Completing the square for H₆⁵⁺ as a twisted trigonal prism

Nuclei 1–3 (charge 1) are at height z = 0.75, 0.9 from the z axis, at azimuths 15°, 135° and 255°; nuclei 4–6 (charge 1) are at height z = −0.75, 0.9 from the z axis, at azimuths −15°, 105° and 225°. They are held fixed. An electron in ℝ³, at distances r₁, …, r₆ from them, has H = −½Δ − 1/r₁ − … − 1/r₆ in atomic units. We bound its ground energy E from below by an inequality that holds point by point.

Bounds are rounded outwards (lower ones down, upper ones up), and the proved floor on W also leaves a small margin. Gaps, and the percentages of them closed, come from the printed numbers.

For any real vector field F, ‖∇ψ + Fψ‖² ≥ 0 shows that E is at least the infimum of W = V + ½div F − ½|F|², V being H's potential. With unit vectors uᵢ pointing away from the nuclei, div uᵢ = 2/rᵢ. So F = u₁ + u₂ + u₃ + u₄ + u₅ + u₆ cancels V exactly, but reaches |F| = 6 far away and proves only E ≥ −18.

The point group D₃ makes all 6 sites equivalent. The distances are
site | to 1 | to 2 | to 3 | to 4 | to 5 | to 6
1 | 0 | 1.56 | 1.56 | 1.57 | 1.97 | 2.30

Keep those cusps but let F = Σ fᵢuᵢ weaken with tᵢ = rᵢ/(rᵢ + 1.5). Then V + ½div F = Σ [(fᵢ − Zᵢ)/rᵢ + ½uᵢ·∇fᵢ], Zᵢ being the charges. Tuning the coefficients, and then searching among round ones nearby, gives
f₁ = 1 − 1.7t₁ − 3.4t₁² + 1.6t₁t₂ + 1.4t₁t₃ + 2.1t₁t₄ + 0.5t₁t₅ − 1.1t₁t₆,
and the others by symmetry. Far away every t is 1, so Σ fᵢ = 6×0.4 = 2.4 and W = −2.88. At some nearer points, in floating point, with W from the two rounded columns before it:
point | all tᵢ | all fᵢ | V + ½div F | ½F² | W
centroid | 0.44 0.44 0.44 0.44 0.44 0.44 | 0.47 0.47 0.47 0.47 0.47 0.47 | −4.065 | 0.000 | −4.065
midway 1–2 | 0.34 0.34 0.47 0.55 0.52 0.57 | 0.70 0.71 0.35 0.27 0.27 0.28 | −3.545 | 0.376 | −3.921
midway 1–4 | 0.34 0.55 0.51 0.34 0.51 0.55 | 0.69 0.31 0.29 0.69 0.29 0.31 | −3.509 | 0.412 | −3.921
midway 1–5 | 0.40 0.45 0.53 0.45 0.40 0.53 | 0.59 0.46 0.29 0.46 0.59 0.29 | −3.697 | 0.330 | −4.027
midway 1–6 | 0.43 0.47 0.41 0.41 0.47 0.43 | 0.48 0.39 0.52 0.52 0.39 0.48 | −4.021 | 0.029 | −4.050
At a nucleus W stays finite, but can depend on the direction of approach: −3.39 ± 0.35 at 1. The lowest value that a search finds is −4.079, at the distances 1.2, 1.0, 2.0, 1.9, 1.2, 2.2 from the nuclei. Points prove nothing between them, so interval arithmetic covers space, up to symmetry, with about 70000 boxes, and proves W ≥ −4.09 in all of them and beyond. Hence E ≥ −4.09.

W is concave in the coefficients, so tuning them is a convex problem. The proved floors below come from unrounded coefficients, tuned with a penalty on their size and a margin far away to spare boxes; the last column is the optimum without those, on sample points and uncertified. If ten million boxes give no proof, the penalty is raised, and the table counts only the last try. Gaps are measured from the top of −3.9407 ≤ E ≤ −3.9393, which 16 Sturmian shells give in 5.4 s.
terms in fᵢ | coefficients | E ≥ | gap/(−E) | boxes | time | optimum
tᵢ | 1 | −5.76 | 46% | 2000 | 0.4 s | −5.72
up to tᵢ² | 2 | −5.75 | 46% | 2000 | 0.4 s | −5.69
up to tᵢ⁴ | 4 | −4.35 | 10% | 40000 | 0.6 s | −4.34
up to tᵢ², tᵢtⱼ | 7 | −4.07 | 3.3% | 80000 | 1.5 s | −4.05
up to tᵢ³, tᵢtⱼ | 8 | −3.998 | 1.5% | 1000000 | 12 s | −3.996
up to tᵢ⁴, tᵢtⱼ, tᵢ²tⱼ, tᵢtⱼ² | 19 | −3.958 | 0.47% | 5000000 | 43 s | −3.957

From the optimum −5.69, two more powers of tᵢ close 77% of the gap, and the products tᵢtⱼ instead close 94%. In the second row, 97% of the optimum's Lagrange multipliers sit within 0.075 of {1–6}, where W swings over −4.90 ± 0.79 with the direction. With the products that swing is ± 0.36. Leaving out one product and its symmetric partners lowers the optimum −4.05 to −4.19 for t₁t₂ (1.56 apart), −4.12 for t₁t₄ (1.57 apart) and −4.08 for t₁t₆ (2.30 apart), but widens the fourth row's optimal gap by under a fifth for t₁t₅ (1.97 apart).